Sums of squares for a spin-½ chain with XZX, ZXZ and XX terms

Each site n ∈ ℤ has a spin ½, with Pauli matrices Xₙ, Yₙ, Zₙ, and

H = Σₙ [−XₙZₙ₊₁Xₙ₊₂ − ZₙXₙ₊₁Zₙ₊₂ − XₙXₙ₊₁].

Bound the ground-state energy per site, e, by writing H as a constant plus squares.

Bounds are rounded outwards (lower ones down, upper ones up). Gaps come from the printed numbers.

Term by term, e ≥ −3. Anticommuting terms do better: (−X₁Z₂X₃ − Z₁X₂Z₃ − X₁X₂)² = 3, so e ≥ −√3 ≥ −1.733.

A square A†A has a nonnegative mean, and a Pauli string's lies in [−1, 1]. Write ≃ for equality once summed over translates.
A = 12 − 4X₂X₃ − 4X₁X₃ − iY₁Z₃ − 5X₁Z₂X₃ − 6Z₃X₄Z₅ has A†A = 238 + 40Z₂ + 32X₁X₂ − 96X₂X₃ − 96X₁X₃ − 120X₁Z₂X₃ + 8Y₁X₂Y₃ − 144Z₃X₄Z₅ ≃ 238 + 40Z₁ − 64X₁X₂ − 96X₁X₃ − 120X₁Z₂X₃ + 8Y₁X₂Y₃ − 144Z₁X₂Z₃.
B = 12 − 2X₁X₂ − 5X₂X₃ + X₁X₃ + 2iY₁Z₃ − 8X₁Z₂X₃ − 8Z₁X₂Z₃ has B†B = 306 − 16Z₂ − 90X₁X₂ − 124X₂X₃ + 44X₁X₃ − 192X₁Z₂X₃ − 4Y₁X₂Y₃ − 184Z₁X₂Z₃ ≃ 306 − 16Z₁ − 214X₁X₂ + 44X₁X₃ − 192X₁Z₂X₃ − 4Y₁X₂Y₃ − 184Z₁X₂Z₃.
The summand of H is then ≃ 0.00166 A†A + 0.00414 B†B − 1.66192 − 0.00016 Z₁ − 0.0078 X₁X₂ − 0.0228 X₁X₃ − 0.00592 X₁Z₂X₃ + 0.00328 Y₁X₂Y₃ + 0.0008 Z₁X₂Z₃, so e ≥ −1.70268, after subtracting the sizes of the leftover strings.

Matrix-product states of bond dimension χ give e ≤ −1.501 (χ = 2), −1.514 (χ = 4) and −1.516 (χ = 8 to 32). From its unrounded means, the best has ⟨A†A⟩ = 33 and ⟨B†B⟩ = 27.3. With their weights these contribute 0.055 + 0.113 = 0.168 to its excess of about 0.187 over −1.70268, and the leftover strings the rest. The best product state found has −1.343, which puts the correlation energy at about 0.173. Gaps to −1.516 below are fractions of that.

A semidefinite program finds the best squares built from all strings, of limited length, in a window of sites, with leftover terms of H bounded by their size:

most factors | most sites spanned | window | strings | e ≥ | gap | time
1 | 1 | 4 | 13 | −3 | 858% | 0.01 s
1 | 1 | 12 | 37 | −3 | 858% | 0.03 s
2 | 2 | 4 | 40 | −2.025 | 294% | 0.03 s
2 | 2 | 10 | 112 | −2.007 | 284% | 0.4 s
2 | 3 | 6 | 100 | −1.599 | 48% | 0.2 s
3 | 3 | 4 | 112 | −1.673 | 91% | 0.2 s
3 | 3 | 6 | 208 | −1.580 | 37% | 2 s
2 | 3 | 10 | 184 | −1.579 | 36% | 2 s

So −1.579 ≤ e ≤ −1.516. The lower bound comes from the row (2, 3, 10), by a separate certificate that is not printed. The row (2, 3, 6) falls from −1.599 to −1.611 when the squares may not use XₙXₙ₊₁ anywhere, −1.608 without ZₙYₙ₊₁, −1.608 without YₙZₙ₊₁, −1.605 without ZₙZₙ₊₁, −1.602 without YₙXₙ₊₁, −1.602 without XₙYₙ₊₁, −1.602 without XₙZₙ₊₂ and −1.602 without ZₙXₙ₊₂. Other strings, which it uses no more than these, were not tested.

uncertified mean | best row's optimum | trial state
XₙZₙ₊₁Xₙ₊₂ | 0.578 | 0.539
ZₙXₙ₊₁Zₙ₊₂ | 0.533 | 0.398
XₙXₙ₊₁ | 0.467 | 0.580
Zₙ | 0.263 | 0.466
XₙXₙ₊₂ | 0.483 | 0.660
YₙXₙ₊₁Yₙ₊₂ | −0.179 | −0.126